A quantum dot of 21 unit cubes in three layers

Layer 1:
A · · · ·
B C D E ·
F G H I ·
J · · · ·

Layer 2:
· · · · ·
K L M N O
P Q R S ·
· · · · ·

Layer 3:
· · · · ·
· · · · ·
· T U · ·
· · · · ·

Layers are stacked along z, with x to the right and y up the page. Bound the lowest eigenvalue λ of the continuum −∇² in the union of A to U, with ψ = 0 on its surface. How much does λ rise when one cube is removed?

Bounds, including those on each rise, are rounded outwards (lower ones down, upper ones up). Gaps and rises come from the printed bounds.

Enlarging the dot lowers λ, so the enclosing 5×4×3 box gives λ ≥ π²(1/25 + 1/16 + 1/9) ≥ 2.108. The ball of the same volume 21, with a radius just under 1.7115, lies lower too (Faber–Krahn), so λ ≥ π²/1.7115² ≥ 3.369. Along a wall-to-wall chord of length ℓ, the kinetic energy is at least π²/ℓ² per unit probability. Summed over the axis-parallel chords through a point, 1/ℓ² is 1/16 + 1/16 + 1/4 = 3/8 in B and F; 1/16 + 1/9 + 1/4 = 61/144 in G, H, Q and R; 1/25 + 1/4 + 1/4 = 27/50 in K, L, M and N; 1/16 + 1/4 + 1/4 = 9/16 in C, D, E, I, P and S; 1/9 + 1/4 + 1 = 49/36 in T and U; 1/25 + 1 + 1 = 51/25 in O; and no less in A and J. So λ ≥ 3π²/8 ≥ 3.701.

A plane section, which costs at least its own lowest level (certified separately), can replace two of the chords. Each cube then pays for its section and for the chord normal to it.

normal | sections and their lower bounds | a cheapest cube | λ ≥
x | ABFJKP 4.48; CGLQT, DHMRU 4.69; EINS 4.93; O 19.73 | K: 4.48 + π²/25 | 4.87
y | FGHIPQRSTU 2.28; BCDEKLMNO 3.05; A, J 19.73 | F: 2.28 + π²/16 | 2.89
z | ABCDEFGHIJ 3.00; KLMNOPQRS 3.05; TU 12.33 | G: 3.00 + π²/9 | 4.09

The inscribed 4×2×2 box BCDEFGHIKLMNPQRS gives λ ≤ 9π²/16 ≤ 5.552. A better trial state mixes the normalized ground states of three boxes, each extended by zero: u₁ on BCDEFGHIKLMNPQRS (4×2×2, level 5.552), u₂ on GHQRTU (2×1×3, level 13.44) and u₃ on ABFJ (1×4×1, level 20.36). Where they overlap, (∫uᵢuⱼ, ∫∇uᵢ·∇uⱼ) is (0.412, 1.73) for u₁u₂; (0.122, 0.453) for u₁u₃. These are rounded to the safe side, and ψ = 50u₁ + 3u₂ + u₃ has ∫ψ² ≥ 2645.8 and ∫|∇ψ|² ≤ 14585.62, so λ ≤ 5.513.

Hersch's method gives each shared face its own number p, and adds p∫ψ² over that face to the energy on one side and −p∫ψ² on the other, which changes nothing in total. Each cube then separates into intervals with these Robin coefficients at their ends (∞ at walls), and λ is at least the lowest cube's level. The table gives each interval's two coefficients and its ground state, with rounded constants and coordinates measured within the cube, and adds up the exact levels, each rounded down.

cube | x ends: ground state | y | z | level ≥
A | (∞, ∞): sin(πx) | (−3.81, ∞): sinh(3.81(1−y)) | (∞, ∞): sin(πz) | 9.86 − 14.49 + 9.86 = 5.23
B | (∞, −0.62): sin(1.03x) | (−0.01, 3.81): sin(1.25(1−y) + 0.32) | (∞, 0.08): sin(1.62z) | 1.05 + 1.55 + 2.62 = 5.22
C | (0.62, 0.03): cos(0.739x − 0.70) | (0.02, ∞): sin(1.58(1−y)) | (∞, −0.14): sin(1.48z) | 0.54 + 2.50 + 2.17 = 5.21
D | (−0.03, 0.76): cos(0.751x + 0.040) | (0.02, ∞): sin(1.58(1−y)) | (∞, −0.15): sin(1.47z) | 0.56 + 2.50 + 2.15 = 5.21
E | (−0.76, ∞): sin(0.828(1−x)) | (0.02, ∞): sin(1.58(1−y)) | (∞, −0.2): sin(1.43z) | 0.68 + 2.50 + 2.05 = 5.23
F | (∞, −0.58): sin(1.08x) | (3.81, 0.01): sin(1.26y + 0.32) | (∞, 0.01): sin(1.58z) | 1.15 + 1.58 + 2.48 = 5.21
G | (0.58, 0.03): cos(0.720x − 0.68) | (∞, −0.02): sin(1.56y) | (∞, −0.09): sin(1.51z) | 0.51 + 2.42 + 2.28 = 5.21
H | (−0.03, 0.76): cos(0.751x + 0.040) | (∞, −0.02): sin(1.56y) | (∞, −0.11): sin(1.50z) | 0.56 + 2.42 + 2.24 = 5.22
I | (−0.76, ∞): sin(0.828(1−x)) | (∞, −0.02): sin(1.56y) | (∞, −0.17): sin(1.45z) | 0.68 + 2.42 + 2.11 = 5.21
J | (∞, ∞): sin(πx) | (∞, −3.81): sinh(3.81y) | (∞, ∞): sin(πz) | 9.86 − 14.49 + 9.86 = 5.23
K | (∞, −0.78): sin(0.795x) | (−0.08, ∞): sin(1.52(1−y)) | (−0.08, ∞): sin(1.52(1−z)) | 0.63 + 2.30 + 2.30 = 5.23
L | (0.78, 0.02): cos(0.799x − 0.77) | (−0.29, ∞): sin(1.36(1−y)) | (0.14, ∞): sin(1.66(1−z)) | 0.63 + 1.85 + 2.73 = 5.21
M | (−0.02, 0.85): cos(0.794x + 0.025) | (−0.29, ∞): sin(1.36(1−y)) | (0.15, ∞): sin(1.66(1−z)) | 0.63 + 1.85 + 2.75 = 5.23
N | (−0.85, 3.81): sinh(0.375(1−x) + 0.099) | (0.03, ∞): sin(1.59(1−y)) | (0.2, ∞): sin(1.69(1−z)) | −0.15 + 2.52 + 2.85 = 5.22
O | (−3.81, ∞): sinh(3.81(1−x)) | (∞, ∞): sin(πy) | (∞, ∞): sin(πz) | −14.49 + 9.86 + 9.86 = 5.23
P | (∞, −0.94): sin(0.422x) | (∞, 0.08): sin(1.62y) | (−0.01, ∞): sin(1.56(1−z)) | 0.17 + 2.62 + 2.44 = 5.23
Q | (0.94, 0.02): cos(0.856x − 0.83) | (∞, 0.29): sin(1.74y) | (0.09, 2.7): sin(1.22(1−z) + 0.42) | 0.73 + 3.01 + 1.48 = 5.22
R | (−0.02, 0.99): cos(0.842x + 0.024) | (∞, 0.29): sin(1.74y) | (0.11, 2.68): sin(1.23(1−z) + 0.43) | 0.70 + 3.01 + 1.51 = 5.22
S | (−0.99, ∞): sin(0.173(1−x)) | (∞, −0.03): sin(1.55y) | (0.17, ∞): sin(1.67(1−z)) | 0.02 + 2.40 + 2.79 = 5.21
T | (∞, 0.03): sin(1.59x) | (∞, ∞): sin(πy) | (−2.7, ∞): sinh(2.67(1−z)) | 2.52 + 9.86 − 7.16 = 5.22
U | (−0.03, ∞): sin(1.55(1−x)) | (∞, ∞): sin(πy) | (−2.68, ∞): sinh(2.65(1−z)) | 2.40 + 9.86 − 7.05 = 5.21

Hence λ ≥ 5.21, set by C, D, F, G, I, L, S and U, which beats the planes' 4.87. Subdividing tightens this. Each row below uses the optimal p on its grid for the lower bound, and Rayleigh–Ritz with piecewise triquadratic functions for the upper one. Graded parts grow as 1:3:5 from both ends.

parts per side | numbers p | functions | lower | upper | gap/upper | time
1 | 34 | 75 | 5.23 | 5.44 | 3.9% | 10 ms
2 equal | 388 | 927 | 5.288 | 5.383 | 1.8% | 80 ms
4 equal | 3568 | 8991 | 5.327 | 5.372 | 0.84% | 1.4 s
4 graded | 3568 | 8991 | 5.339 | 5.370 | 0.58% | 1.2 s
6 graded | 12564 | 32255 | 5.352 | 5.368 | 0.30% | 16 s

Removing a cube can only raise λ. The same method encloses the new level, here for seven of the cubes, favouring the well-occupied ones, beside the (uncertified) probability that each held before. Rises are measured from [5.352, 5.368].

removed | probability | lower | upper | rise
C | 9.5% | 6.617 | 6.709 | 23% to 26%
D | 9.2% | 6.567 | 6.666 | 22% to 25%
F, which cuts off J | 2.3% | 5.669 | 5.715 | 5.6% to 6.8%
L | 10% | 6.704 | 6.783 | 24% to 27%
M | 10% | 6.647 | 6.734 | 23% to 26%
Q | 12% | 6.754 | 6.825 | 25% to 28%
R | 12% | 6.695 | 6.775 | 24% to 27%